Which solvable potential comes closest to the tanh-regularized Coulomb potential?

In the continuum in three dimensions, H = −½∇² + V(r) in atomic units, with V(r) = −tanh(2r)/r. With n radial nodes, bound the levels (n = 0, ℓ = 0), (n = 0, ℓ = 2), (n = 1, ℓ = 1) and (n = 2, ℓ = 0) by pointwise comparison with solvable potentials. Errors, in brackets, are relative to the binding energy.

Bounds are rounded outwards (lower ones down, upper ones up). Errors and the gap come from the printed numbers.

Let U be V plus the centrifugal term. If U − W ≥ c everywhere, min–max puts each level above c plus W's level, and U − W ≤ c puts it below. Each c is proved in interval arithmetic, for rounded parameters. Only some of the forms tried are listed. On each side the last is the best, leaving aside any that barely improves on a simpler one. Errors are measured from the middle of the node count's interval.

For n = 0, ℓ = 0, U = −tanh(2r)/r, and a validated node count gives −0.3900 < E < −0.3899.
- The Coulomb form, W = ½[s(s − 1)/r² − b/r], has the level ½[−b²/(2n + 2s)²]. With s = 1 and b = 1.77: W = −0.885/r and U − W ≥ −0.0828, tightest at r ≈ 1.1. Adding ½[−(1.77/2)²] ≈ −0.3916 gives E ≥ −0.475 (22%).
- The Pöschl–Teller form, W = ½[α²s(s − 1)/sinh²(αr) − α²b(b + 1) sech²(αr)], has the level ½[−α²(b − s − 2n)²] if b > s + 2n. With α = 0.86, s = 0.92 and b = 1.4: W = −0.02721728/sinh²(0.86r) − 1.242528 sech²(0.86r) and U − W ≥ −0.347, tightest at r ≈ 0.48 and 2.0. Adding ½[−(0.86·0.48)²] ≈ −0.0852 gives E ≥ −0.433 (11%).
- From below, the search found no gain from moving s away from 1 in the Coulomb form.
- The oscillator form, W = ½[s(s − 1)/r² + b²r²], has the level ½[b(4n + 2s + 1)]. With s = 1 and b = 0.294: W = 0.043218r² and U − W ≤ −0.6631, tightest at r ≈ 2.3. Adding ½[0.294·3] ≈ 0.4410 gives E ≤ −0.222 (43%).
- Pöschl–Teller, with α = 0.51, s = 1 and b = 2.5: W = −1.1379375 sech²(0.51r) and U − W ≤ 0.0027, tightest at r ≈ 1.5 and ∞. Adding ½[−(0.51·1.5)²] ≈ −0.2926 gives E ≤ −0.289 (26%).
- Kratzer, with s = 1.31 and b = 2.37: W = 0.20305/r² − 1.185/r and U − W ≤ 0.0423, tightest at r ≈ 2.2. Adding ½[−(2.37/2.62)²] ≈ −0.4091 gives E ≤ −0.366 (6.1%).
- From above, the search found no gain from moving s away from 1 in the oscillator form.
The gap is 17%. This is how far the two best curves lie from U:
r | 0.42 | 0.91 | 1.7 | 2.9 | 4.6
probability inside r | 2% | 15% | 49% | 84% | 98%
Pöschl–Teller, below | 0.0074 | 0.0515 | 0.0071 | 0.0364 | 0.1315
Kratzer, above | 0.0048 | 0.0280 | 0.0024 | 0.0026 | 0.0117

For n = 0, ℓ = 2, U = −tanh(2r)/r + 3/r², and a validated node count gives −0.05555373 < E < −0.05555372.
- Pöschl–Teller, with α = 0.11, s = 1.96 and b = 3.51: W = 0.01138368/sinh²(0.11r) − 0.095772105 sech²(0.11r) and U − W ≥ −0.04249, tightest at r ≈ 5.4 and 13. Adding ½[−(0.11·1.55)²] ≈ −0.01454 gives E ≥ −0.0571 (2.8%).
- Coulomb, with s = 3 and b = 2: W = 3/r² − 1/r and U − W ≥ 0, tightest at r = ∞. Adding ½[−(2/6)²] ≈ −0.05555556 gives E ≥ −0.0555556 (0.0034%).
- Oscillator, with s = 3 and b = 0.0229: W = 3/r² + 0.000262205r² and U − W ≤ −0.12096, tightest at r ≈ 12. Adding ½[0.0229·7] ≈ 0.08015 gives E ≤ −0.0408 (27%).
- Pöschl–Teller, with α = 0.078, s = 3 and b = 6.88: W = 0.018252/sinh²(0.078r) − 0.1649202048 sech²(0.078r) and U − W ≤ 0.00009, tightest at r ≈ 10 and ∞. Adding ½[−(0.078·3.88)²] ≈ −0.04580 gives E ≤ −0.0457 (18%).
- Kratzer, with s = 3.06 and b = 2.07: W = 3.1518/r² − 1.035/r and U − W ≤ 0.002018, tightest at r ≈ 8.7. Adding ½[−(2.07/6.12)²] ≈ −0.057202 gives E ≤ −0.05518 (0.67%).

For n = 1, ℓ = 1, U = −tanh(2r)/r + 1/r², and a validated node count gives −0.055322 < E < −0.055321.
- Pöschl–Teller, with α = 0.16, s = 1.16 and b = 3.84: W = 0.00237568/sinh²(0.16r) − 0.23789568 sech²(0.16r) and U − W ≥ −0.05702, tightest at r ≈ 2.0 and 12. Adding ½[−(0.16·0.68)²] ≈ −0.00592 gives E ≥ −0.0630 (14%).
- Coulomb, with s = 2 and b = 2: W = 1/r² − 1/r and U − W ≥ 0, tightest at r = ∞. Adding ½[−(2/6)²] ≈ −0.055556 gives E ≥ −0.05556 (0.43%).
- Oscillator, with s = 2 and b = 0.011: W = 1/r² + 0.0000605r² and U − W ≤ −0.07419, tightest at r ≈ 20. Adding ½[0.011·9] ≈ 0.04950 gives E ≤ −0.0246 (56%).
- Pöschl–Teller, with α = 0.053, s = 2 and b = 8.64: W = 0.002809/sinh²(0.053r) − 0.1169802432 sech²(0.053r) and U − W ≤ 0.00003, tightest at r ≈ 15 and ∞. Adding ½[−(0.053·4.64)²] ≈ −0.03024 gives E ≤ −0.0302 (45%).
- Kratzer, with s = 2.1 and b = 2.07: W = 1.155/r² − 1.035/r and U − W ≤ 0.00198, tightest at r ≈ 8.8. Adding ½[−(2.07/6.2)²] ≈ −0.05573 gives E ≤ −0.0537 (2.9%).

For n = 2, ℓ = 0, U = −tanh(2r)/r, and a validated node count gives −0.05112 < E < −0.05111.
- Pöschl–Teller, with α = 0.27, s = 0.71 and b = 4.92: W = −0.007505055/sinh²(0.27r) − 1.06165728 sech²(0.27r) and U − W ≥ −0.08087, tightest at r ≈ 0.55 and 10. Adding ½[−(0.27·0.21)²] ≈ −0.00161 gives E ≥ −0.0825 (61%).
- Coulomb, with s = 1 and b = 2: W = −1/r and U − W ≥ 0, tightest at r = ∞. Adding ½[−(2/6)²] ≈ −0.05556 gives E ≥ −0.0556 (8.8%).
- Oscillator, with s = 1 and b = 0.00593: W = 0.00001758245r² and U − W ≤ −0.04914, tightest at r ≈ 31. Adding ½[0.00593·11] ≈ 0.03262 gives E ≤ −0.0165 (68%).
- Pöschl–Teller, with α = 0.037, s = 1 and b = 10.5: W = −0.082653375 sech²(0.037r) and U − W ≤ 0.00001, tightest at r ≈ 21 and ∞. Adding ½[−(0.037·5.5)²] ≈ −0.020706 gives E ≤ −0.0206 (60%).
- Kratzer, with s = 1.24 and b = 2.05: W = 0.1488/r² − 1.025/r and U − W ≤ 0.00106, tightest at r ≈ 12. Adding ½[−(2.05/6.48)²] ≈ −0.05004 gives E ≤ −0.0489 (4.3%).

By these comparisons, the step from (n = 0, ℓ = 2) up to (n = 1, ℓ = 1) is between −0.0004 and 0.0019, which leaves their order open.